Weighted clusters for the spin-1/2 XXZ model in a field on a 1/4-depleted simple cubic lattice, J = (0.5, 1), Δ = 3, h = 2.5

Spins 1/2 sit on an infinite simple cubic lattice with 1/4 of its sites removed. Its 3D cell has three sites (A1, A2, B), and A2(−1,0,0) is A2 shifted by (−1,0,0) cells. Each cell's six bonds form two symmetry classes:
class 1, J₁ = 0.5: A1–A2, A1–A2(−1,0,0), A1–A2(0,−1,0), A1–A2(−1,−1,0) (making sheets)
class 2, J₂ = 1: A1–B(0,0,1), A2–B (making three-site paths)
H = Σ J (SˣᵢSˣⱼ + SʸᵢSʸⱼ + Δ SᶻᵢSᶻⱼ) − h Σ Sᶻᵢ counts each bond once, with Δ = 3, h = 2.5 and ħ = 1. Bound the ground-state energy per site, e.

Bounds are rounded outwards (lower ones down, upper ones up). Unless stated otherwise, gaps and percentages come from the printed numbers.

Let t₁, t₂ be the means of ⟨SˣSˣ + SʸSʸ⟩ over each class, z₁, z₂ those of ⟨SᶻSᶻ⟩ over each class and m(A), m(B) those of ⟨Sᶻ⟩ over each letter's sites. Then e = (2/3)t₁ + (2/3)t₂ + 2z₁ + 2z₂ − (5/3)m(A) − (5/6)m(B). Let each bond take the field (5/6)|J| from an A site and 1.25 |J| from a B site. One bond splits by its total Sᶻ, with levels −0.625, −0.125, −1/24, 19/24 in class 1; −31/24, −5/24, −7/24, 43/24 in class 2. Term by term, e ≥ −(4/3) × 0.625 − (2/3) × 31/24 > −1.6945.

Any state bounds e from above. These repeat a unit along the given cell vectors, perhaps with commuting or disjoint gates on top, so that interval arithmetic can evaluate them on the infinite lattice.
optimized unit | repeated by | e ≤
six unentangled spins | (1,1,2) (1,0,0) (0,1,0) | −1 + 10⁻⁶
six spins with 12 commuting gates exp(−iθSᶻSᶻ), one a bond, in local axes | (1,1,2) (1,0,0) (0,1,0) | −1.0466
one 12-site cluster | (1,1,0) (1,−1,0) (0,1,2) | −1.0391
one 12-site cluster joined by two 4-site gates | (1,1,0) (1,−1,0) (0,1,2) | −1.0446

For Anderson's cluster bound, spread one cell's total couplings, 2 for t₁, 2 for t₂, 6 for z₁, 6 for z₂, −5 for m(A) and −2.5 for m(B), over the matching terms in a cluster, to make an operator W. Averaged over its symmetry copies, ⟨W⟩ = 3e in the ground state, so e ≥ λ/3 for its lowest eigenvalue λ. The weights can be tuned, and other terms added with weights that cancel over equivalent places, since neither changes that average. These are six of 44 clusters tried with tuned weights, each the best trade-off of bound and simplicity in its size range, except V, picked as a weaker contrast:
I, A1 with four of its five neighbours: A1, A2(−1,−1,0), A2(−1,0,0), A2(0,−1,0), B(0,0,1)
II, A1 with its five neighbours and one further site: A1, B(0,0,1), A2(0,0,1), A2, A2(−1,0,0), A2(0,−1,0), A2(−1,−1,0)
III, a class-2 bond with its five neighbours and two further sites: A1, B(0,0,1), A2(−1,−1,0), A2, A2(−1,0,0), A2(0,−1,0), A2(0,0,1), A1(−1,0,0), A1(0,−1,0)
IV, a class-1 bond with its eight neighbours and two further sites: A1, A2, B, B(0,0,1), A1(1,1,0), A2(−1,−1,0), A1(0,0,−1), A2(0,0,1), A1(1,0,0), A1(0,1,0), A2(−1,0,0), A2(0,−1,0)
V, an octagon with four of its 18 neighbours: A1, A2, B, A1(0,0,−1), A2(−1,−1,−1), A1(−1,−1,−1), B(−1,−1,0), A2(−1,−1,0), A2(−1,0,0), A2(0,−1,0), A1(−1,0,−1), A1(0,−1,−1)
VI, a class-1 bond with its eight neighbours and four further sites: A1, A2, B, B(0,0,1), A1(1,1,0), A2(−1,−1,0), B(−1,−1,0), B(1,1,1), A1(0,0,−1), A2(0,0,1), A1(1,0,0), A1(0,1,0), A2(−1,0,0), A2(0,−1,0)

The table has certified lower bounds on e, with the number of free weights in brackets. The gap is from a row's best bound to the best trial state's energy, relative to that energy's magnitude, 1.0466.
cluster | sites | bonds by class | equal weights | tuned weights | added pair terms | added three-site terms | gap | seconds
I | 5 | 3+1 | −1.9279 | −1.1454 (4) | −1.1454 (6) | −1.1454 (12) | 9.4% | 0.2
II | 7 | 4+2 | −1.7553 | −1.0875 (4) | none free | −1.0837 (5) | 3.5% | 0.7
III | 9 | 8+2 | −1.4872 | −1.0813 (15) | −1.0683 (33) | −1.0515 (147) | 0.47% | 8
IV | 12 | 9+4 | −1.3261 | −1.0627 (11) | −1.0595 (25) | −1.0487 (117) | 0.20% | 46
V | 12 | 8+4 | −1.2648 | −1.0979 (4) | −1.0946 (12) | −1.0865 (54) | 3.8% | 6
VI | 14 | 9+6 | −1.1373 | −1.0617 (14) | −1.0585 (40) | not run | 1.1% | 27
On IV, tuned weights close 94% of the gap from −1.3261, added pair terms 1.1% and added three-site terms 3.9%. The 9 sites of III beat the 12 of V by 0.035.

Number the sites of IV from 1 to 12. Each row's terms share its weight evenly.
for | terms | equal weight | mean in a ground state of that W | tuned weight
t₁ | 1–2 | 2/9 | −0.016 | 0.27
t₁ | 1–6, 2–5 | 4/9 | −0.094 | 0.62
t₁ | 1–11, 1–12, 2–9, 2–10 | 8/9 | −0.144 | 0.98
t₁ | 9–12, 10–11 | 4/9 | −0.008 | 0.13
t₂ | 1–4, 2–3 | 1 | −0.101 | 1.84
t₂ | 3–7, 4–8 | 1 | −0.174 | 0.16
z₁ | 1–2 | 2/3 | 0.182 | 4.13
z₁ | 1–6, 2–5 | 4/3 | −0.220 | 0.19
z₁ | 1–11, 1–12, 2–9, 2–10 | 8/3 | −0.226 | 2.27
z₁ | 9–12, 10–11 | 4/3 | 0.225 | −0.59
z₂ | 1–4, 2–3 | 3 | −0.212 | 1.57
z₂ | 3–7, 4–8 | 3 | −0.244 | 4.43
m(A) | 1, 2 | −1 | −0.429 | −2.64
m(A) | 5, 6 | −1 | 0.490 | −0.07
m(A) | 7, 8 | −1 | −0.463 | −2.01
m(A) | 9, 10, 11, 12 | −2 | 0.474 | −0.28
m(B) | 3, 4 | −2.5 | 0.454 | −2.5
Equal weights let m(A) be −0.463 on site 7 but 0.490 on the equivalent site 5. Tuning gives these two terms the weights −1.0 and −0.035, and both means become 0.014 in a mixture of the tuned W's lowest states. For total Sᶻ = 2, 3, 4, 5, 6, W's lowest levels are −3.1775, −3.1851, −3.1885, −2.7836, −0.7500, and no other sector goes below the least of them. With these rounded weights, interval Cholesky factorization proves W ≥ −3.1885, so e ≥ −1.0629. The table's −1.0627 comes from a separate certificate, with the weights tuned to seven decimals.

That optimum still tells apart operators that the lattice makes equivalent. Added terms equalize the sets (a), (b) and (c) in turn, each the best of up to four tried, using four of the 14 further free weights.
set | added terms | mean just before its turn | weight
(a) | Sᶻ₁Sᶻ₉, Sᶻ₁Sᶻ₁₀, Sᶻ₂Sᶻ₁₁, Sᶻ₂Sᶻ₁₂ | 0.213 | −0.47
(a) | Sᶻ₆Sᶻ₁₁, Sᶻ₆Sᶻ₁₂, Sᶻ₅Sᶻ₉, Sᶻ₅Sᶻ₁₀ | 0.236 | 0.47
(b) | Sᶻ₁Sᶻ₅, Sᶻ₂Sᶻ₆ | 0.214 | −0.15
(b) | Sᶻ₉Sᶻ₁₀, Sᶻ₁₁Sᶻ₁₂ | 0.228 | 0.15
(c) | Sᶻ₂Sᶻ₈, Sᶻ₁Sᶻ₇ | −0.206 | 1.15
(c) | Sᶻ₆Sᶻ₈, Sᶻ₅Sᶻ₇ | −0.213 | −0.46
(c) | Sᶻ₇Sᶻ₉, Sᶻ₇Sᶻ₁₀, Sᶻ₈Sᶻ₁₁, Sᶻ₈Sᶻ₁₂ | −0.212 | −0.69
The 17 earlier weights are now 0.4, 0.52, 1.04, 0.04, 1.87, 0.13, 3.28, 0.98, 2.02, −0.28, 1.36, 4.64, −2.7, −0.06, −2.09, −0.15, −2.5. With this rounding, W ≥ −3.1809, so e ≥ −1.0603, a gain of 0.0026. With unrounded weights, the three steps bring 49.2%, 12.3% and 38.5% of the gain. The table's −1.0595 comes from a separate certificate, with all 25 free weights tuned to seven decimals.

The best lower bound is the table's entry for IV with added three-site terms, whose certificate isn't printed. So −1.0487 ≤ e ≤ −1.0466, which is 0.0466 to 0.0487 below the unentangled state's −1. Diagonalizing 12 sites with periods (2,0,0) (1,0,1) (0,2,0) gives an uncertified −0.9813, which the upper bound rules out for the infinite lattice.

Retuning cluster IV, without added terms, at other values of h gives these bounds, beside some of its uncertified means:
h | e ≥ | m(A) | m(B)
1 | −1.0516 | 0.003 | 0.003
1.5 | −1.0536 | 0.01 | 0.005
2 | −1.0568 | 0.01 | 0.01
3 | −1.0868 | 0.06 | 0.33
3.5 | −1.1692 | 0.07 | 0.39
4.5 | −1.3890 | 0.24 | 0.45
Used as a trial state at another h, the original ground state has energy e + (−(2/3)m(A) − (1/3)m(B))(h − 2.5), which can't be below that row's bound. Since e ≤ −1.0466, h = 3 gives (2/3)m(A) + (1/3)m(B) ≤ (−1.0868 + 1.0466)/(−0.5) ≤ 0.081 and h = 1 gives (2/3)m(A) + (1/3)m(B) ≥ (−1.0516 + 1.0466)/1.5 ≥ −0.004.